Free energy of a spin-3/2 Heisenberg cluster of six sites

Quantum spins a, b, c, d, e, f of size 3/2 have H = ΣJ S·S′ = a·e + a·f + b·e + b·f + c·e + c·f + d·e + d·f + e·f. With ħ and Boltzmann's constant 1, bound F = −T ln Z at T = 3.

Bounds are rounded outwards (lower ones down, upper ones up), and the gaps between them come from the printed numbers.

There are 4⁶ = 4096 states. With X = S(S + 1) = 15/4, the means mₙ of Hⁿ over them are m₁ = 0, m₂ = ΣJ²XX′/3 = (9×(15/4)²)/3 = 675/16 and, with four triangles, aef, bef, cef and def, m₃ = (2/3)ΣΠ(JX) − ΣJ³XX′/6 = (2/3)(4×3375/64) − (2025/16)/6 = 3825/32. Exact integer traces give the next ones as 1456245/256, 9364725/256, 5081684535/4096, 95274078795/8192.

Adding angular momenta, e·(a + c + d) ≥ −33/4, f·(a + c + d) ≥ −33/4 and (b·e + b·f + e·f) ≥ −21/4, so H ≥ −87/4. Parallel spins give the ceiling 81/4.

Z/4096 is the mean over the spectrum of φ(x) = exp(−(1/3)x), whose derivatives alternate in sign. A Gauss, Radau or Lobatto rule replaces the spectrum by a few weighted nodes with the same first K moments. It fixes none, one or both of those two ends as nodes, and the others are the roots of an orthogonal polynomial. By Hermite's remainder it overestimates Z if it has a node at −87/4, and otherwise underestimates it.
K = 2: Radau gives (75/916) φ(−87/4) + (841/916) φ(225/116) ≈ 115.3 + 0.5, so F ≥ −39.209.
   Radau gives (243/268) φ(−25/12) + (25/268) φ(81/4) ≈ 1.816 + 0.0001, so F ≤ −26.743.
K = 3: Lobatto gives 0.03678 φ(−87/4) + 0.9032 φ(−325/708) + 0.05998 φ(81/4) ≈ 51.79 + 1.05 + 7×10⁻⁵, so F ≥ −36.856.
   Gauss, from the roots of 48x² − 136x − 2025, gives 0.606550 φ(−5.23122) + 0.39345 φ(8.065) ≈ 3.4687 + 0.0268, so F ≤ −28.707.
K = 4: Radau, from the roots of 78800x² − 517752x − 2753175, gives 0.0124756 φ(−87/4) + 0.71357 φ(−3.4773) + 0.27395 φ(10.048) ≈ 17.567 + 2.274 + 0.010, so F ≥ −33.919.
   Radau, from the roots of 16560x² + 44472x − 508225, gives 0.4192 φ(−7.043) + 0.5543 φ(4.358) + 0.02651 φ(81/4) ≈ 4.385 + 0.130 + 3×10⁻⁵, so F ≤ −29.475.
K = 5: Lobatto, from the roots of x² − 1.059x − 32.41, gives 0.0063236 φ(−87/4) + 0.55434 φ(−5.188) + 0.42012 φ(6.247) + 0.019221 φ(81/4) ≈ 8.904 + 3.125 + 0.052 + 2×10⁻⁵, so F ≥ −32.429.
   Gauss, from the roots of x³ − 4.320x² − 122.6x + 62.70, gives 0.21757 φ(−9.413) + 0.65246 φ(0.5035) + 0.12997 φ(13.23) ≈ 5.015 + 0.552 + 0.002, so F ≤ −30.104.
K = 6: Radau, from the roots of x³ − 9.961x² − 85.53x + 259.8, gives 0.0031748 φ(−87/4) + 0.36228 φ(−7.1337) + 0.5461 φ(2.494) + 0.08843 φ(14.60) ≈ 4.470 + 3.906 + 0.238 + 0.001, so F ≥ −31.414.
   Radau, from the roots of x³ + 3.986x² − 100.3x − 192.2, gives 0.11395 φ(−11.337) + 0.6334 φ(−1.844) + 0.2403 φ(9.195) + 0.01238 φ(81/4) ≈ 4.988 + 1.171 + 0.011 + 1×10⁻⁵, so F ≤ −30.412.

Twenty traces took 14 s. Gaps are relative to −T ln 4096 − F, which is 5.73 at the last row's midpoint, and some odd K are skipped.
K | F ≥ | F ≤ | gap
6 | −31.414 | −30.412 | 17%
7 | −30.961 | −30.572 | 6.8%
8 | −30.779 | −30.642 | 2.4%
9 | −30.712 | −30.669 | 0.75%
10 | −30.693 | −30.679 | 0.24%
12 | −30.68425 | −30.68337 | 0.015%
14 | −30.683649 | −30.683607 | 0.00073%
16 | −30.6836192 | −30.6836177 | 2.6×10⁻⁵%
For the lower bound at K = 6, the bond-by-bond floor −135/4 gives −34.310, and the floor −18.76 from a certified diagonalization gives −31.069.

The susceptibility has χT = tr M²e^(−H/T)/Z, with M = ΣSᶻ. The same rules bound that trace, on the spectrum weighted by M², and it is divided by the opposite bound on Z. The mean of M² over all states is ΣX/3 = 15/2, that of M²H is (2/9)ΣJXX′ = 225/8, and higher powers of H give 15675/32, 639165/128, 46160775/512, 2575596345/2048. With K = 12:
T | F ≥ | F ≤ | χT ≥ | χT ≤
12 | −101.446 | −101.445 | 5.694 | 5.695
6 | −52.986 | −52.985 | 4.689 | 4.690
3 | −30.685 | −30.683 | 3.904 | 3.908
3/2 | −22.64 | −22.45 | 3.35 | 4.49
3/4 | −21.54 | −19.87 | 0.38 | 43.28